A lower bound worked in full for the pyrrolyl radical (C₄H₄N), (3e, 3o)

The model geometry is planar C2v, with these bond lengths in Å: C1–N, C4–N 1.33; C1–C2, C3–C4 1.44; C2–C3 1.36; C1–H1, C4–H4 1.07; C2–H2, C3–H3 1.07. Angles: N–C1–C2 111°, H1–C1–C2 127°, H2–C2–C1 126°. H is the Coulomb Hamiltonian of 3 electrons in the 3 natural orbitals of a ²A₂ CASSCF/cc-pVDZ solution, with 16 inner orbitals (9 a₁, 1 b₁, 6 b₂) kept full.

Orbitals (C2v labels; main atomic weights):
1 (b₁): π(C–N); N 2p 59%, C1/C4 2p 39%
2 (a₂): π(C1–C2, C3–C4); C1/C4 2p 83%, C2/C3 2p 16%
3 (b₁): π*(C–N); C1/C4 2p 53%, N 2p 40%

With E_pq = Σ_σ a†_pσ a_qσ, and leaving out the constant energy of the nuclei and inner orbitals, H = Σ h_pq E_pq + ½ Σ (pq|rs)(E_pq E_rs − δ_qr E_ps). The integrals below, rounded to whole millihartrees (mEh), define this finite model, whose lower bounds say nothing about the continuum. Those not related to them by permutation symmetry are zero.
h₁₁ = −1247, h₂₂ = −956, h₃₃ = −798, h₁₃ = 114
(11|11) = 480, (22|22) = 367, (33|33) = 450, (11|22) = 339, (11|33) = 451, (22|33) = 351
(12|12) = 59, (13|13) = 116, (23|23) = 81
(11|13) = −103, (12|23) = 66, (13|22) = 29, (13|33) = −81

Enclose its lowest doublet energy E by a trial state and a certificate short enough to check.

Energy bounds are rounded outwards (lower ones down, upper ones up), and floors on eigenvalues and the certificate's constant are rounded down. Gaps come from the printed energies.

The determinant Φ with occupations |210⟩ has E₀ = 2h₁₁ + h₂₂ + (11|11) + 2(11|22) − (12|12) = −2351. These orthogonal functions have its spin:
E₃₁²Φ/2, with coupling to Φ (13|13) = 116, lies −2h₁₁ + 2h₃₃ − (11|11) + (33|33) − 2(11|22) + 2(22|33) + (12|12) − (23|23) = 870 above it
E₃₂E₂₁Φ, with squared norm 2 and coupling to Φ h₁₃ + (11|13) + (12|23) + (13|22) = 106
On Φ and these, H − E₀ has the lower triangle [0; 116, 870; 106, −70, 969]. The coefficients 1, −0.14, −0.11 give E ≤ −2351 − 29.1791/1.0438 ≤ −2378.95. Full CI, which is numerically exact, gives E ≤ −2383.599, so the correlation energy E₀ − E is 32.599 mEh.

On 3 electrons, H is a sum over pairs of K = (h + h′)/2 + v, where h and h′ act on the pair's two electrons and v is their repulsion. A doublet has on average 1.5 singlet and 1.5 triplet pairs. Each costs at least K's lowest eigenvalue for its spin (the D condition). The normalized pair 11 has 2×(−1247)/2 + 480 = −767.0, and 12 has (−1247 − 956)/2 + 339 ± 59. Here are K's blocks, as rounded lower triangles, each with a floor on its eigenvalues that was proved by exact elimination.
Singlet 11, 13, 22, 33: [−767.0; −65.1, −455.5; 59.0, 93.3, −589.0; 116.0, −33.9, 81.0, −348.0] ≥ −820.2
Singlet 12, 23: [−703.5; 152.0, −445.0] ≥ −773.8
Triplet 12, 23: [−821.5; −20.0, −607.0] ≥ −823.4
Triplet 13: −687.5
So E ≥ −1.5×820.2 − 1.5×823.4 = −2465.4, a gap of 251% of the correlation energy.

Holes give the Q condition. The full shell has the Fock elements F₁₁ = −1247 + 480 + 2×339 − 59 + 2×451 − 116 = 638, F₂₂ = −956 + 367 + 2×339 − 59 + 2×351 − 81 = 651, F₃₃ = −798 + 450 + 2×451 − 116 + 2×351 − 81 = 1059 and F₁₃ = −78, and the energy tr(h + F) = −653. Its 3 holes have −F for h and the same repulsion, and form 1.5 singlet and 1.5 triplet pairs.
Singlet 11, 13, 22, 33: [−158.0; −90.5, −281.5; 59.0, 93.3, −284.0; 116.0, −59.4, 81.0, −609.0] ≥ −658.3
Singlet 12, 23: [−246.5; 134.0, −423.0] ≥ −495.2
Triplet 12, 23: [−364.5; −2.0, −585.0] ≥ −585.1
Triplet 13: −513.5
So E ≥ −653 − 1.5×658.3 − 1.5×585.1 = −2518.1, a gap of 413%.

Subtracting squares first does better. Let γ_pq = ⟨E_pq⟩ and Γ_pq,rs = Σ_στ ⟨a†_pσ a†_qτ a_sτ a_rσ⟩ = Γ_qp,sr = Γ_rs,pq in a real state, so that ⟨H⟩ = Σ h_pq γ_pq + ½ Σ (pr|qs) Γ_pq,rs. ‖B‖² is ⟨B†B⟩ summed over any spin components, P†_pq = a†_p↑a†_q↓ + a†_q↑a†_p↓ (one term if p = q), and σ_pq = a†_p σ a_q with Pauli's matrices.
s₁ = ‖P†₁₂ + 0.25P†₂₃‖² = 2.125 − γ₁₁ − 1.0625γ₂₂ − 0.0625γ₃₃ − 0.5γ₁₃ + Γ₁₂,₁₂ + Γ₁₂,₂₁ + 0.0625Γ₂₃,₂₃ + 0.0625Γ₂₃,₃₂ + 0.5Γ₁₂,₂₃ + 0.5Γ₁₂,₃₂
s₂ = ‖P†₁₁ − 0.88P†₁₃ + 0.17P†₃₃‖² = 2.5777 − 1.7744γ₁₁ − 0.8033γ₃₃ + 2.0592γ₁₃ + 0.5Γ₁₁,₁₁ + 0.7744Γ₁₃,₁₃ + 0.7744Γ₁₃,₃₁ + 0.01445Γ₃₃,₃₃ − 1.76Γ₁₁,₁₃ + 0.17Γ₁₁,₃₃ − 0.2992Γ₁₃,₃₃
s₃ = ‖P†₂₂ + 0.27P†₁₁ + 0.05P†₃₃‖² = 1.0754 − 0.0729γ₁₁ − γ₂₂ − 0.0025γ₃₃ + 0.03645Γ₁₁,₁₁ + 0.5Γ₂₂,₂₂ + 0.00125Γ₃₃,₃₃ + 0.27Γ₁₁,₂₂ + 0.0135Γ₁₁,₃₃ + 0.05Γ₂₂,₃₃
s₄ = ‖σ₁₃ − 0.16σ₃₁ − 0.14σ₂₂‖² = 0.0768γ₁₁ + 0.0588γ₂₂ + 3γ₃₃ − 2.0512Γ₁₃,₁₃ − 1.0256Γ₁₃,₃₁ − 0.0588Γ₂₂,₂₂ + 0.96Γ₁₁,₃₃ + 0.4704Γ₁₂,₂₃ + 0.2352Γ₁₂,₃₂

In ⟨H⟩ − 79.4s₁ − 79s₂ − 172.9s₃ − 89.5s₄, these coefficients change:
constant: −2.125×79.4 − 2.5777×79 − 1.0754×172.9 ≥ −558.3
γ₁₁: −1247 + 79.4 + 1.7744×79 + 0.0729×172.9 − 0.0768×89.5 ≈ −1021.69
γ₂₂: −956 + 1.0625×79.4 + 172.9 − 0.0588×89.5 ≈ −704
γ₃₃: −798 + 0.0625×79.4 + 0.8033×79 + 0.0025×172.9 − 3×89.5 ≈ −997.64
γ₁₃: 228 + 0.5×79.4 − 2.0592×79 ≈ 105.02
Γ₁₁,₁₁: 240 − 0.5×79 − 0.03645×172.9 ≈ 194.2
Γ₁₂,₁₂: 339 − 79.4 = 259.6
Γ₁₂,₂₁: 59 − 79.4 = −20.4
Γ₁₃,₁₃: 451 − 0.7744×79 + 2.0512×89.5 ≈ 573.4
Γ₁₃,₃₁: 116 − 0.7744×79 + 1.0256×89.5 ≈ 146.61
Γ₂₂,₂₂: 183.5 − 0.5×172.9 + 0.0588×89.5 ≈ 102.31
Γ₂₃,₂₃: 351 − 0.0625×79.4 ≈ 346.04
Γ₂₃,₃₂: 81 − 0.0625×79.4 ≈ 76.04
Γ₃₃,₃₃: 225 − 0.01445×79 − 0.00125×172.9 ≈ 223.64
Γ₁₁,₁₃: −206 + 1.76×79 = −66.96
Γ₁₁,₂₂: 59 − 0.27×172.9 ≈ 12.32
Γ₁₁,₃₃: 116 − 0.17×79 − 0.0135×172.9 − 0.96×89.5 ≈ 14.32
Γ₁₂,₂₃: 132 − 0.5×79.4 − 0.4704×89.5 ≈ 50.2
Γ₁₂,₃₂: 58 − 0.5×79.4 − 0.2352×89.5 ≈ −2.75
Γ₁₃,₃₃: −162 + 0.2992×79 ≈ −138.36
Γ₂₂,₃₃: 81 − 0.05×172.9 ≈ 72.36
Sharing each, unrounded, among its equal moments gives new integrals, and a new K.
Singlet 11, 13, 22, 33: [−633.30; −10.22, −289.65; 12.32, 93.34, −499.37; 14.32, −60.71, 72.36, −550.36] ≥ −635.71
Singlet 12, 23: [−623.65; 49.98, −428.75] ≥ −635.72
Triplet 12, 23: [−582.85; 0.22, −580.82] ≥ −582.88
Triplet 13: at least −582.88
So E ≥ −558.3 − 1.5×635.72 − 1.5×582.88 = −2386.20, a gap of 8.0%, and with the short trial state −2386.20 ≤ E ≤ −2378.95.

What each square buys, with the weights optimized afresh each time:
square | E ≥ with those up to it | E ≥ with all but it
s₁ | −2437.5 | −2449.9
s₂ | −2413.7 | −2422.7
s₃ | −2397.0 | −2412.9
s₄ | −2386.2 | −2397.0

A semidefinite program over all squares of aa, a†a† and a†a (DQG) certifies −2386.01 (a gap of 7.4%, in 0.04 s). Adding T1 and T2′, the sums of two squares of cubic operators whose three-electron terms cancel, gives −2383.600 (exact but for rounding).